Building the Kantorovich potential of four electrons on 12 sites of a honeycomb lattice

A finite lattice model has four electrons, at most one per site. Along two unit vectors at 60°, the sites are A (3,0), B (1,1), C (3,1), D (4,1), E (1,2), F (2,2), G (4,2), H (5,2), J (2,3), K (3,3), L (0,4), M (1,4):

     A
  B   C D
   E F   G H
      J K
   L M

The Coulomb pair energy 120/r is rounded to w = 120, 69, 60, 45, 40, 35, 33, 30, 28, 26 at squared distances r² = 1, 3, 4, 7, 9, 12, 13, 16, 19, 21. The mean occupations are ρ = A 0.5, B 0.4, C 0.3, D 0.2, E 0.2, F 0.3, G 0.5, H 0.4, J 0.1, K 0.3, L 0.4, M 0.4. A plan is a mixture of configurations (lists of occupied sites) with these means, and V is the least mean repulsion of any plan. No quantum state with these occupations has less.

The pair energies are
   B   C   D   E   F   G   H   J   K  L   M
A 69 120  69  60  69  45  35  45  40 33  35
B     60  40 120  69  33  26  45  35 45  40
C        120  69 120  69  45  69  60 40  45
D             45  69 120  69  60  69 33  40
E                120  40  30  69  45 69  60
F                     60  40 120  69 60  69
G                        120  69 120 35  45
H                             45  69 28  35
J                                120 69 120
K                                    45  69
L                                       120

Given any potential u on the sites, call a configuration's repulsion minus its sum of u its net energy. If c is the lowest of the 495 net energies, averaging gives V ≥ c + Σ u_i ρ_i. Start from the Hartree potential Σ_{j≠i} w_ij ρ_j, rounded: u = A 190, B 181, C 269, D 260, E 248, F 266, G 229, H 184, J 287, K 241, L 182, M 205. The lowest are CEHJ, DEHJ, with c = 327 − 269 − 248 − 184 − 287 = −661, so V ≥ −661 + 873.4 = 212.4.

If every lowest configuration has at most k electrons in a set S, but ρ(S) > k, raising u on S by δ gains δ(ρ(S) − k), until a fuller configuration ties. Each step scans many sets for an S with a large gain. It lists the configurations that are lowest, then one that ties with them soonest and its present net energy.
1. S = ABFGHLM has ρ = 2.9 but gets 1 from CEHJ, DEHJ. BCHJ has 2 there, at 290 − 181 − 269 − 184 − 287 = −631, so δ = 30. Now u = (220, 211, 269, 260, 248, 296, 259, 214, 287, 241, 212, 235), c = −691, V ≥ 269.4.
2. S = K has ρ = 0.3 but gets none from BCHJ, CEHJ, DEHJ. DFKL has 1 there, at 345 − 260 − 296 − 241 − 212 = −664, so δ = 27. Now u = (220, 211, 269, 260, 248, 296, 259, 214, 287, 268, 212, 235), c = −691, V ≥ 277.5.
3. S = ABEGHKLM has ρ = 3.1 but gets 2 from BCHJ, CEHJ, DEHJ, DFKL. AFGM has 3 there, at 323 − 220 − 296 − 259 − 235 = −687, so δ = 4. Now u = (224, 215, 269, 260, 252, 296, 263, 218, 287, 272, 216, 239), c = −699, V ≥ 281.9.
4. S = ABCDEGHKLM has ρ = 3.6 but gets 3 from AFGM, BCHJ, CEHJ, DEHJ, DFKL. BDKL has 4 there, at 267 − 215 − 260 − 272 − 216 = −696, so δ = 3. Now u = (227, 218, 272, 263, 255, 296, 266, 221, 287, 275, 219, 242), c = −708, V ≥ 283.7.
5. S = ACGHKL has ρ = 2.4 but gets at most 2 from AFGM, BCHJ, BDKL, CEHJ, DEHJ, DFKL. AFGL has 3 there, at 302 − 227 − 296 − 266 − 219 = −706, so δ = 2. Now u = (229, 218, 274, 263, 255, 296, 268, 223, 287, 277, 221, 242), c = −712, V ≥ 284.5.
6. S = ABGHK has ρ = 2.1 but gets at most 2 from AFGL, AFGM, BCHJ, BDKL, CEHJ, DFKL. BFHK has 3 there, at 308 − 218 − 296 − 223 − 277 = −706, so δ = 6. Now u = (235, 224, 274, 263, 255, 296, 274, 229, 287, 283, 221, 242), c = −724, V ≥ 285.1.
7. S = HLM has ρ = 1.2 but gets 1 from AFGL, AFGM, BCHJ, BDKL, BFHK. CHKL has 2 there, at 287 − 274 − 229 − 283 − 221 = −720, so δ = 4. Now u = (235, 224, 274, 263, 255, 296, 274, 233, 287, 283, 225, 246), c = −728, V ≥ 285.9.
8. S = DGH has ρ = 1.1 but gets 1 from AFGL, AFGM, BCHJ, BDKL, BFHK, CHKL. BDHJ has 2 there, at 285 − 224 − 263 − 233 − 287 = −722, so δ = 6. Now u = (235, 224, 274, 269, 255, 296, 280, 239, 287, 283, 225, 246), c = −734, V ≥ 286.5.
9. S = BEGHLM has ρ = 2.3 but gets 2 from AFGL, AFGM, BCHJ, BDHJ, BDKL, BFHK, CHKL. BCGM has 3 there, at 292 − 224 − 274 − 280 − 246 = −732, so δ = 2. Now u = (235, 226, 274, 269, 257, 296, 282, 241, 287, 283, 227, 248), c = −738, V ≥ 287.1.
10. S = E has ρ = 0.2 but gets none from AFGL, AFGM, BCGM, BCHJ, BCHM, BDHJ, BDKL, BFHK, CHKL. AEGM has 1 there, at 285 − 235 − 257 − 282 − 248 = −737, so δ = 1. Now u = (235, 226, 274, 269, 258, 296, 282, 241, 287, 283, 227, 248), c = −738, V ≥ 287.3.

The lowest configurations can now be mixed into ρ, and such a plan attains the bound:
probability | configuration | repulsion | sum of u
0.2 | AFGL | 69 + 45 + 33 + 60 + 60 + 35 = 302 | 1040
0.1 | AEGM | 60 + 45 + 35 + 40 + 60 + 45 = 285 | 1023
0.1 | AEHK | 60 + 35 + 40 + 30 + 45 + 69 = 279 | 1017
0.1 | AFGM | 69 + 45 + 35 + 60 + 69 + 45 = 323 | 1061
0.1 | BCGM | 60 + 33 + 40 + 69 + 45 + 45 = 292 | 1030
0.1 | BCHM | 60 + 26 + 40 + 45 + 45 + 35 = 251 | 989
0.1 | BDHJ | 40 + 26 + 45 + 69 + 60 + 45 = 285 | 1023
0.1 | BDKL | 40 + 35 + 45 + 69 + 33 + 45 = 267 | 1005
0.1 | CHKL | 45 + 60 + 40 + 69 + 28 + 45 = 287 | 1025
Hence V = 0.2·302 + 0.1·285 + 0.1·279 + 0.1·323 + 0.1·292 + 0.1·251 + 0.1·285 + 0.1·267 + 0.1·287 = 287.3, which is 149.43 below the mean field, Σ_{i<j} w_ij ρ_i ρ_j = 436.73. Relative to that 149.43, the gap was 50% initially, 6.6% after step 2, 1.9% after step 5, 0.54% after step 8 and 0.13% after step 9.